Free energy of the spin-1 Ising antiferromagnet in a field on the rutile net

The infinite rutile net has sites A to F in each cell (x,y,z). The bonds are A–B(1,0,0), A–C(0,−1,0), A–D, A–D(0,0,−1), A–E, A–E(0,0,−1), B–F, B–F(0,0,−1), C–F, C–F(0,0,−1), D–F(1,−1,0), E–F and their translates, where a bare letter means cell 0. Each site has a spin σ = +1, 0 or −1. The Boltzmann weight has a factor (2/3)^(σᵢσⱼ) for each bond and (5/2)^σᵢ for each site. Z sums these weights on a box of N sites with free boundaries. Bound p = lim (ln Z)/N, which is −βf per site.

Bounds are rounded outwards (lower ones down, upper ones up), and the gaps between them come from the printed numbers.

Give the states +, 0, − independent probabilities (3/32, 1/4, 21/32) on A and F; (4/5, 1/6, 1/30) on B, C, D and E. By Gibbs–Bogoliubov, p is at least any state's entropy plus its mean log weight, here 0.6753 − (69/80) ln(2/3) + 0.3236 ln(5/2), so p ≥ 1.3215.

Order the sites by z, then y, then x, then letter, and write the weight as a product of one factor W per site, which depends on that site and on a few earlier ones, its shield. Summing over the last site turns its W into a number R(shield), and so on backwards, so each site multiplies Z by between min R and max R. Moving a positive factor from some sites in one W to their translates in another leaves p unchanged, and can make R more even. Each site is numbered 0, and its shield 1, 2, … is the first k of its list, but always includes those before the semicolon, with which it interacts.
A: C(0,−1,0), E(0,0,−1), D(0,0,−1); F(1,−1,0), F(1,0,−1), F(0,−1,0), F(0,0,−1)
B: A(−1,0,0), F(0,0,−1); A, D(−1,0,0), E(−1,0,0), D(0,1,−1), E(0,1,−1)
C: F(0,0,−1); B, D(0,1,−1), E(0,1,−1), A, F(1,1,−1), D(−1,0,0)
D: A, F(1,−1,0); F(0,−1,0), C, B, F(1,0,−1), D(−1,0,0)
E: A; D, C, B, F(0,−1,0), D(−1,0,0), E(−1,0,0)
F: E, C, B; D(−1,0,0), E(−1,0,0), C(−1,0,0), D(−1,1,−1)

With nothing moved, only the sites that interact with site 0 matter.
A: W = (2/3)^(σ₀σ₁ + σ₀σ₂ + σ₀σ₃) · (5/2)^σ₀. The 27 sums run from R(++0) = 1.111 + 1 + 0.900 = 3.011 to R(−−−) = 8.4375 + 1 + 0.1185 = 9.556.
B: W = (2/3)^(σ₀σ₁ + σ₀σ₂) · (5/2)^σ₀, so R(++) = 10/9 + 1 + 9/10 = 271/90, R(+0) = R(0+) = 5/3 + 1 + 3/5 = 49/15, R(+−) = R(00) = R(−+) = 5/2 + 1 + 2/5 = 39/10, R(0−) = R(−0) = 15/4 + 1 + 4/15 = 301/60, R(−−) = 45/8 + 1 + 8/45 = 2449/360.
C: W = (2/3)^(σ₀σ₁) · (5/2)^σ₀, so R(+) = 5/3 + 1 + 3/5 = 49/15, R(0) = 5/2 + 1 + 2/5 = 39/10, R(−) = 15/4 + 1 + 4/15 = 301/60.
D: W = (2/3)^(σ₀σ₁ + σ₀σ₂) · (5/2)^σ₀, so R(++) = 10/9 + 1 + 9/10 = 271/90, R(+0) = R(0+) = 5/3 + 1 + 3/5 = 49/15, R(+−) = R(00) = R(−+) = 5/2 + 1 + 2/5 = 39/10, R(0−) = R(−0) = 15/4 + 1 + 4/15 = 301/60, R(−−) = 45/8 + 1 + 8/45 = 2449/360.
E: W = (2/3)^(σ₀σ₁) · (5/2)^σ₀, so R(+) = 5/3 + 1 + 3/5 = 49/15, R(0) = 5/2 + 1 + 2/5 = 39/10, R(−) = 15/4 + 1 + 4/15 = 301/60.
F: W = (2/3)^(σ₀σ₁ + σ₀σ₂ + σ₀σ₃) · (5/2)^σ₀. The 27 sums run from R(++0) = 1.111 + 1 + 0.900 = 3.011 to R(−−−) = 8.4375 + 1 + 0.1185 = 9.556.
Hence, rounding outwards, 3.011 × 271/90 × 49/15 × 271/90 × 49/15 × 3.011 ≤ e^(6p) ≤ 9.557 × 2449/360 × 301/60 × 2449/360 × 301/60 × 9.557, and 1.129 ≤ p ≤ 1.930.

At k = 1, move factors from 2 of A to 0 of E; 1 of B to 0 of A; 2 of B to 0 of F; 1 of C to 0 of F; 1 of D to 0 of A; 2 of D to 0 of F and 1 of E to 0 of A.
A: W = (2/3)^(σ₀σ₁ + σ₀σ₂ + σ₀σ₃) · (5/2)^σ₀ · (3/4)^(σ₀ + σ₂²) · (4/5)^(2σ₀). The 27 sums run from R(+−0) = 0.900 + 0.750 + 0.625 = 2.275 to R(−0−) = 2.700 + 1 + 0.370 = 4.070.
B: W = (2/3)^(σ₀σ₁ + σ₀σ₂) · (5/2)^σ₀ · (5/4)^(σ₁ + σ₂), so R(++) = 1.736 + 1.563 + 1.406 = 4.705, R(+0) = R(0+) = 2.083 + 1.250 + 0.750 = 4.083, R(+−) = R(00) = R(−+) = 2.500 + 1 + 0.400 = 3.900, R(0−) = R(−0) = 3.000 + 0.800 + 0.213 = 4.013, R(−−) = 3.600 + 0.640 + 0.114 = 4.354.
C: W = (2/3)^(σ₀σ₁) · (5/2)^σ₀ · (4/3)^σ₁, so R(+) = 20/9 + 4/3 + 4/5 = 196/45, R(0) = 5/2 + 1 + 2/5 = 39/10, R(−) = 45/16 + 3/4 + 1/5 = 301/80.
D: W = (2/3)^(σ₀σ₁ + σ₀σ₂) · (5/2)^σ₀ · (5/4)^(σ₁ + σ₂), so R(++) = 1.736 + 1.563 + 1.406 = 4.705, R(+0) = R(0+) = 2.083 + 1.250 + 0.750 = 4.083, R(+−) = R(00) = R(−+) = 2.500 + 1 + 0.400 = 3.900, R(0−) = R(−0) = 3.000 + 0.800 + 0.213 = 4.013, R(−−) = 3.600 + 0.640 + 0.114 = 4.354.
E: W = (2/3)^(σ₀σ₁) · (5/2)^σ₀ · (4/3)^(σ₀² + σ₁), so R(+) = 80/27 + 4/3 + 16/15 = 724/135, R(0) = 10/3 + 1 + 8/15 = 73/15, R(−) = 15/4 + 3/4 + 4/15 = 143/30.
F: W = (2/3)^(σ₀σ₁ + σ₀σ₂ + σ₀σ₃) · (5/2)^σ₀ · (4/5)^(2σ₀) · (3/4)^σ₀. The 27 sums run from R(+0−) = 1.200 + 1 + 0.833 = 3.033 to R(−−−) = 4.050 + 1 + 0.247 = 5.297.
Hence, rounding outwards, 2.275 × 3.900 × 301/80 × 3.900 × 143/30 × 3.033 ≤ e^(6p) ≤ 4.071 × 4.705 × 196/45 × 4.705 × 724/135 × 5.297, and 1.256 ≤ p ≤ 1.554.

Next, arbitrary moved factors are optimized for each side separately, the lower one by a local search. The upper bound is then the Markov entropy decomposition, which replaces the entropy per site by that of a site given its shield. Gaps are relative to Δ = p − 1.0986, the gain over uniformly random states, which is 0.251 at the midpoint of the best bounds.
k | shield states | p ≥ | p ≤ | gap/Δ | time
1 | 78 | 1.334 | 1.407 | 29% | 0.2 s
2 | 90 | 1.336 | 1.383 | 19% | 0.2 s
3 | 162 | 1.338 | 1.380 | 17% | 0.3 s
4 | 486 | 1.342 | 1.363 | 8.4% | 0.6 s
5 | 1,458 | 1.3454 | 1.3550 | 3.8% | 1 s
6 | 4,374 | 1.3462 | 1.3534 | 2.9% | 6 s
7 | 13,122 | 1.3467 | 1.3523 | 2.2% | 61 s

The Bethe approximation, 1.3478, is not excluded by the bounds. At k = 4, the upper bound is 1.930 with nothing moved, 1.407 with one-site factors, 1.364 with pairs and 1.363 with triples, as with all factors.

The local distribution that attains the k = 7 upper bound has, uncertified, ⟨σᵢσⱼ⟩ = −0.358 and ⟨σᵢ⟩ = 0.311, against −0.431 and 0.324 in the product state. With the weight (5/2)^(σᵢ) changed to w^(σᵢ), the bounds on p are these.
w | product state ≥ | k = 4 ≥ | k = 4 ≤
4/3 | 1.157 | 1.187 | 1.227
5/3 | 1.205 | 1.230 | 1.262
2 | 1.253 | 1.276 | 1.302
5/2 | 1.321 | 1.342 | 1.363
3 | 1.384 | 1.403 | 1.422
4 | 1.497 | 1.515 | 1.530
6 | 1.685 | 1.700 | 1.713